Lower bounds from smaller clusters, for charges (+4, −1, −1, −2) of masses (1, 1, 1, 1) in a plane

Four point charges move in a continuous plane, with H = Σ pᵢ²/2mᵢ + Σᵢ<ⱼ qᵢqⱼ/rᵢⱼ and ħ = 1. Particles 1 to 4 have charges +4, −1, −1, −2 and masses 1, 1, 1, 1. E is the bottom of the spectrum, at zero total momentum, with identical particles symmetric in space. Labels such as 12 name groups of particles. Bound E by splitting H.

Bounds are rounded outwards (lower ones down, upper ones up). Gaps, and percentages of them, come from the printed numbers.

If H is split into pieces, E is at least the sum of their ground energies. An attraction −g/r with kinetic energy νk²/2, where the momentum k is conjugate to the separation, has the ground energy −2g²/ν. An isolated pair has ν = 1/mᵢ + 1/mⱼ:
attracting pairs | g | ν | energy alone
12, 13 | 4 | 2 | −16
14 | 8 | 2 | −64

Drop the repulsions (23, 24, 34) and divide each particle's kinetic energy equally among its attractions. Rounded down, the pairs get ν₁₂ = ν₁₃ = ν₁₄ = 4/3, so E ≥ −2[2 × 16/(4/3) + 64/(4/3)] = −144.00. Better, particle 1 gives all to 14. Then ν₁₂ = ν₁₃ = 1; ν₁₄ = 2, and E ≥ −2[2 × 16/1 + 64/2] = −128.00.

At zero total momentum p₁ can be eliminated, and any combination Σcₙpₙ with cⱼ − cᵢ = 1 (and c₁ = 0) is conjugate to the separation of i and j. A semidefinite program picks
k₁₂ = p₂ + 0.22p₃ + 0.13p₄, ν₁₂ = 1.636
k₁₃ = 0.22p₂ + p₃ + 0.13p₄, ν₁₃ = 1.636
k₁₄ = 0.38p₂ + 0.38p₃ + p₄, ν₁₄ = 1.935
To three decimals, Σνk² is 1.995p₂² + 1.995p₃² + 1.99p₄² + 1.999p₂·p₃ + 1.99p₂·p₄ + 1.99p₃·p₄, and twice the kinetic energy is 2p₂² + 2p₃² + 2p₄² + 2p₂·p₃ + 2p₂·p₄ + 2p₃·p₄. Unrounded, the latter minus the former is positive semidefinite. So E ≥ −2[2 × 16/1.636 + 64/1.935] ≥ −105.27.

A triple can also keep part of a repulsion. Each takes a positive part of the kinetic form, which fixes its three ν (rounded here, with their shares of the isolated values; the rest of each is spent in triples that lack that pair). Its energy is at least inf (hφ)/φ for its Hamiltonian h and any φ > 0 (Barta). Here log φ is a polynomial of 255 terms in compactified distances, and Bernstein expansions verify the infimum. With optimized shares:
123: potential −1.24/r₁₂ − 1.24/r₁₃ + 1/r₂₃, with ν₁₂ = 0.7012 (35%), ν₁₃ = 0.7012 (35%), ν₂₃ = 0.5628 (28%). Its pair 12 alone would have −4.386, and the triple is above −5.569.
124 (and likewise 134): potential −2.76/r₁₂ − 4/r₁₄ + 2/r₂₄, with ν₁₂ = 1.1861 (59%), ν₁₄ = 0.9987 (50%), ν₂₄ = 0.9055 (45%). Its pair 14 alone would have −32.04, and the triple is above −34.630.
So E ≥ −5.569 − 2 × 34.630 ≥ −74.83.

From above, 200 correlated Gaussians give E ≤ −73.49, in ball arithmetic. Relative to that energy:
pieces | E ≥ | gap | seconds
pairs, equal shares | −144.00 | 96% | –
pairs, tuned shares | −128.00 | 74% | –
pairs, mixed momenta | −105.27 | 43% | 0.02
triples | −74.83 | 1.8% | 60
Thus −74.83 ≤ E ≤ −73.49, from the row for triples. Triples close 96% of the gap that pairs leave.

The rest is uncertified. The triples' own trial energies add up to −74.30, so up to about 40% of their gap comes from bounding them, and the rest from the splitting. With the repulsions dropped, the best triples would give about −104. In the Gaussian state the repulsion is 2.88 (23) and 17.6 (24, 34), or 64% of the pairs' gap of 31.78. Each triple's mean in that state exceeds its bound. The last column is the loss, relative to |E|, of the best splitting without that triple and its copies.
triple | mean | excess, over all copies | loss without it
123 | −5.271 | 0.298 | 4.4%
124 (×2) | −34.112 | 1.036 | 33%

The relaxations' optimal ⟨1/r⟩, beside the Gaussian state's:
pairs | coupling | pairs' optimum | triples' optimum | Gaussians
12, 13 | −4 | 9.78 | 5.5 | 5.29
14 | −8 | 16.5 | 16 | 15.6
23 | +1 | dropped | 2.7 | 2.88
24, 34 | +2 | dropped | 4.3 | 4.41